Second-order bounds on the C–H midpoint density in chlorocarbene

Chlorocarbene, HCCl, lies in the yz plane, with z pointing from C to Cl and H on the +y side. It has C–H = 1.12 Å, C–Cl = 1.71 Å and ∠HCCl = 102°. Ĥ is the Coulomb Hamiltonian of 12 electrons (12 more are frozen) in 9 orbitals: 6a′² 7a′² 8a′² 9a′² 2a″² 10a′² of Hartree–Fock (RHF) in cc-pVDZ, and the 3 virtual combinations closest to the STO-3G space. Its rounded integrals define a finite-basis problem, not the continuum one. Energies are in Eh, with totals counted from E(RHF) = −497.827 Eh. The Fock levels are 6a′ −1.174 (76% on Cl), 7a′ −0.846 (46% on C), 8a′ −0.602 (48% on Cl), 9a′ −0.515 (70% on Cl), 2a″ −0.508 (91% on Cl), 10a′ −0.386 (60% on C), 3a″ 0.135 (91% on C), 11a′ 0.370 (61% on C) and 12a′ 0.564 (53% on H). Percentages are uncertified weights of orbitals on atoms and, below, of vectors in excitations i → a of the RHF determinant (only the largest are listed).

ψ is the lowest of 1316 ¹A′ states (in Cs), and A is the C–H midpoint density, the density of all electrons halfway between those nuclei (in a₀⁻³). Operators are projected on these states. Enclose ⟨A⟩ in ψ with a width quadratic in the error of the trial states φ: the normalized Møller–Plesset wavefunctions through a given order. A sharp floor under the second level may be used. Bounds are rounded outwards. Widths are taken from the printed bounds; other table entries, intermediate steps and diagnostics use unrounded values.

As exceptions, shares of the width and ratios quoted in the text come from the printed numbers. The bound s on the sine of φ's angle to ψ is rounded up.

The one-electron matrix of A has the rounded eigenvalues 0 (×8), 0.213, and the frozen electrons add 0.0011. Filling the unrounded ones from either end with 6 pairs gives A₋ = 0.001 ≤ A ≤ A₊ = 0.428. The second ¹A′ level (63% 10a′² → 3a″²), rounded down, is β = 0.222. A verified Cholesky factorization of Ĥ − β plus a rank-one term proves that only ψ lies below it (this step needs the whole matrix, and is not timed below). Let E and a be the means in φ, r = (Ĥ − E)φ, σ = ‖r‖ and f = (A − a)φ. By Temple and Eckart, the sine of φ's angle to ψ is at most s = σ/√(σ² + (β − E)²).

For x ⊥ φ, subtracting [Ĥ, |x⟩⟨φ| − |φ⟩⟨x|] from A leaves ⟨A⟩ unchanged since ψ is an eigenstate (the hypervirial theorem). In φ, the mean becomes a′ = a − 2⟨r, x⟩ and the spread ρ = ‖f − Kx‖, where K is Ĥ − E projected off φ. Splitting ψ along and across φ then puts ⟨A⟩ between a′ ∓ 2sρ + s²(A∓ − a′ ∓ 2σ‖x‖), and solving Kx ≈ f removes the term linear in s.

Order 4 has E = −0.0659 and σ = 0.02033, so s = 0.02033/√(0.02033² + 0.2879²) ≈ 0.0705. It has a = 0.29249, ‖f‖ = 0.1274 and ⟨r, f⟩ = 0.000127. On f, K has mean 1.0034 and root mean square 1.0253, so the best multiple is x = (1.0034/1.0253²) f = 0.954 f, with ρ = 0.1274×√(1 − (1.0034/1.0253)²) ≈ 0.0262. With x minimizing ρ among m vectors f, Kf, …:
m | ms | ρ | ‖x‖ | a′ | 2sρ | lower | upper
0 | – | 0.127 | 0 | 0.29249 | 0.0179 | 0.273 | 0.312
1 | 4 | 0.0262 | 0.122 | 0.29224 | 0.00369 | 0.2870 | 0.2967
2 | 12 | 0.0114 | 0.131 | 0.29227 | 0.00160 | 0.2891 | 0.2946
4 | 21 | 0.00490 | 0.134 | 0.29223 | 0.000690 | 0.2900 | 0.2937
8 | 32 | 0.00133 | 0.136 | 0.29220 | 0.000188 | 0.2905 | 0.2931
16 | 47 | 6.98×10⁻⁵ | 0.136 | 0.29217 | 9.83×10⁻⁶ | 0.2906 | 0.2929
32 | 71 | 2.17×10⁻⁷ | 0.136 | 0.29217 | 3.05×10⁻⁸ | 0.2907 | 0.2929

At m = 16 the bounds are 0.29217 − 9.83×10⁻⁶ − 0.00496×(0.2912 + 0.0055) and 0.29217 + 9.83×10⁻⁶ + 0.00496×(0.1358 + 0.0055). The two terms in ρ are then 0.85% of the width, against 92% at m = 0. The last x is 39% 7a′ → 12a′, 31% 8a′ → 12a′ and 15% 10a′ → 12a′, and its largest contributions to a′ − a are −0.00011 (8a′ → 12a′), −9.1×10⁻⁵ (10a′ → 12a′) and −4.1×10⁻⁵ (7a′ → 12a′).

Diagonalization gives 0.292152, from which these errors are counted. Each row uses the first m within 15% of its best width (before clipping to A's range), and the last column divides its width by 0.00393, the distance from RHF's 0.29608 to the uncertified true 0.29215 (A₋ or A₊ marks a bound no better than that):
φ | dimension | σ | s | error of a | of the last a′ | width at m = 0 | m used | lower | upper | relative width
RHF | 1 | 0.302 | 0.806 | 0.0039 | 0.0018 | 0.43 | 2 | 0.01 | A₊ | 110
order 1 | 106 | 0.118 | 0.391 | 0.0030 | 0.00018 | 0.28 | 4 | 0.238 | 0.324 | 22
order 2 | 891 | 0.0595 | 0.205 | 0.0018 | 6.2×10⁻⁵ | 0.14 | 8 | 0.278 | 0.300 | 5.6
order 3 | 1316 | 0.0336 | 0.117 | 0.00072 | 3.7×10⁻⁵ | 0.066 | 8 | 0.2878 | 0.2946 | 1.7
order 4 | 1316 | 0.0203 | 0.0705 | 0.00034 | 2.1×10⁻⁵ | 0.039 | 16 | 0.2906 | 0.2929 | 0.59
order 6 | 1316 | 0.00820 | 0.0285 | 6.8×10⁻⁵ | 6.4×10⁻⁶ | 0.016 | 16 | 0.29191 | 0.29228 | 0.094
order 8 | 1316 | 0.00408 | 0.0142 | 2.0×10⁻⁵ | 1.8×10⁻⁶ | 0.0074 | 16 | 0.292093 | 0.292184 | 0.023

From order 1 to order 8, s falls 28-fold, the plain width 38-fold and the corrected one 950-fold. The RHF value, 0.2960809, is first excluded by order 3, and order 8 proves that correlation in this space lowers ⟨A⟩ by 0.003896 to 0.003988 a₀⁻³. Of the uncertified shift, −0.00393, changes of occupation (chiefly 2a″ −0.022, 10a′ −0.036, 3a″ +0.063, 11a′ +0.034 and 12a′ +0.025) supply −0.00153. The other −0.00240 is off-diagonal, A_pq times the density matrix, with its largest terms from 10a′–12a′ (2×0.0323×(−0.0219) ≈ −0.0014), 8a′–12a′ (2×0.0539×(−0.00706) ≈ −0.00076) and 7a′–10a′ (2×0.0349×0.00686 ≈ 0.00048).

Changing ∠HCCl from 102°, with new orbitals, order 8 gives:
∠HCCl | RHF | range | s | m | ρ | a′ | lower | upper
90° | 0.2989 | [0.001, 0.435] | 0.0099 | 16 | 7.8×10⁻⁵ | 0.294665 | 0.294634 | 0.294681
120° | 0.2895 | [0.001, 0.422] | 0.029 | 16 | 8.5×10⁻⁵ | 0.28552 | 0.28527 | 0.28565
140° | 0.2799 | [0.001, 0.424] | 0.044 | 16 | 0.00018 | 0.27535 | 0.27481 | 0.27565
160° | 0.2693 | [0.001, 0.429] | 0.058 | 16 | 0.00023 | 0.2644 | 0.2634 | 0.2650

So ⟨A⟩ falls at each step from 90° to 160°.